11 repelling beads joined by 10 springs into a tree

Classical beads a to k move in a plane. Each of the springs ab, bc, bh, bi, bj, bk, cd, cg, de, df has the energy r²/2, and each of the 55 pairs of beads adds 1/r, r being their distance. Springs can cross. Enclose the lowest energy E₀.

Bounds are rounded outwards (lower ones down, upper ones up), the best c down, and energies in other dimensions up. Unless stated otherwise, gaps come from the printed bounds.

For any w > 0, 1/r ≥ m(w) − wr²/2 with m = (3/2)w^(1/3), and equality at w = 1/r³. Giving each pair a weight w leaves Σ m(w) plus a quadratic form in the positions, with the matrix Ω = L − L(w), where L is the springs' graph Laplacian and L(w) that of the weights. So Ω ⪰ 0 proves E₀ ≥ Σ m(w).

Equal weights. The degrees are 1, 6, 3, 3, 1, 1, 1, 1, 1, 1, 1, and det(λ − L) = λ(λ − 1)⁵(λ⁵ − 15λ⁴ + 74λ³ − 138λ² + 79λ − 11). Its lowest nonzero root, 0.2048, must cover the eigenvalue 11w of L(w), so w = 0.01861 (rounded down) and E₀ ≥ 21.86.

Paths. There are 10, 21, 14, 10 pairs at graph distances D = 1, 2, 3, 4. Try w = c/D³. By Cauchy–Schwarz a pair's r² is at most D times the sum of r² along a shortest path, so it loads each spring there by c/D², shared equally among such paths. The loads, divided by c, are
bc: 1 + 7/4 + 12/9 + 10/16 = 4.7083
cd: 1 + 4/4 + 9/9 + 10/16 = 3.625
ab bh bi bj bk: 1 + 5/4 + 2/9 + 2/16 = 2.5972
cg: 1 + 2/4 + 7/9 = 2.2778
de df: 1 + 2/4 + 2/9 + 5/16 = 2.0347
Loads up to 1 keep Ω ⪰ 0, so c ≈ 0.2124. The unrounded c gives m ≈ 0.8950, 0.4475, 0.2983, 0.2237 and E₀ ≥ 24.76. Testing Ω directly allows c = 0.3265, for 28.57.

Free weights. E is convex in the Gram matrix of the beads, so its minimum in 10 dimensions is easy to find, and its unrounded distances give the best w, here rounded down.
pairs | D | r | w | m | r in 2D
ab bh bi bj bk | 1 | 1.405 | 0.36 | 1.0671 | 1.26–1.50
bc | 1 | 2.028 | 0.119 | 0.7378 | 2.18
cd | 1 | 1.709 | 0.2 | 0.8772 | 1.74
cg | 1 | 1.242 | 0.521 | 1.2070 | 1.23
de df | 1 | 1.253 | 0.508 | 1.1969 | 1.25–1.26
ac ch ci cj ck | 2 | 2.827 | 0.0442 | 0.5304 | 1.99–3.66
ah ai aj ak hi hj hk ij ik jk | 2 | 2.094 | 0.108 | 0.7143 | 1.36–2.75
bd | 2 | 3.622 | 0.021 | 0.4138 | 3.82
bg | 2 | 2.797 | 0.0457 | 0.5363 | 2.97
ce cf | 2 | 2.742 | 0.0484 | 0.5466 | 2.79–2.80
dg | 2 | 2.168 | 0.0981 | 0.6918 | 2.10
ef | 2 | 1.768 | 0.18 | 0.8469 | 1.72
ad dh di dj dk | 3 | 4.291 | 0.0126 | 0.3490 | 3.22–5.27
ag gh gi gj gk | 3 | 3.493 | 0.0234 | 0.4290 | 2.30–4.39
be bf | 3 | 4.575 | 0.0104 | 0.3274 | 4.61–4.96
eg fg | 3 | 3.059 | 0.0349 | 0.4902 | 2.64–3.34
ae af eh ei ej ek fh fi fj fk | 4 | 5.193 | 0.00714 | 0.2888 | 3.73–6.43
Ω has the diagonal 0.114, 3.994, 1.842, 1.602, 0.183, 0.183, 0.148, 0.114, 0.114, 0.114, 0.114, and exact elimination finds only the positive pivots 0.114, 0.385, 0.789, 1.04, 0.001, 0.0007, 0.0008, 0.004, 0.004, 0.003. So E₀ ≥ 32.34. Weights of 14 digits (0.01 s) give 32.37, and with the best of 150 descents in 2D,
32.37 ≤ E₀ ≤ 33.49.

Relative to the upper bound, the gap is 35% with equal weights, 26% with paths, 15% with the best c and 3.3% with free weights. The relaxed optimum spans 7 dimensions (numerically), with Σx² = 44.2, 2.97, 2.19, 2.19, 2.19, 2.19, 1.56 along its principal axes. The trial has Σx² = 51.6, 9.75. Of the gap, from unrounded values, 0.5% is the quadratic form Ω, and the tangents lose 99.5%, led by the rows of ah (56.2%), ac (15.2%) and ag (10.5%). The best energies found in 1D (39.06) and in 3D (32.68) obey the same bound.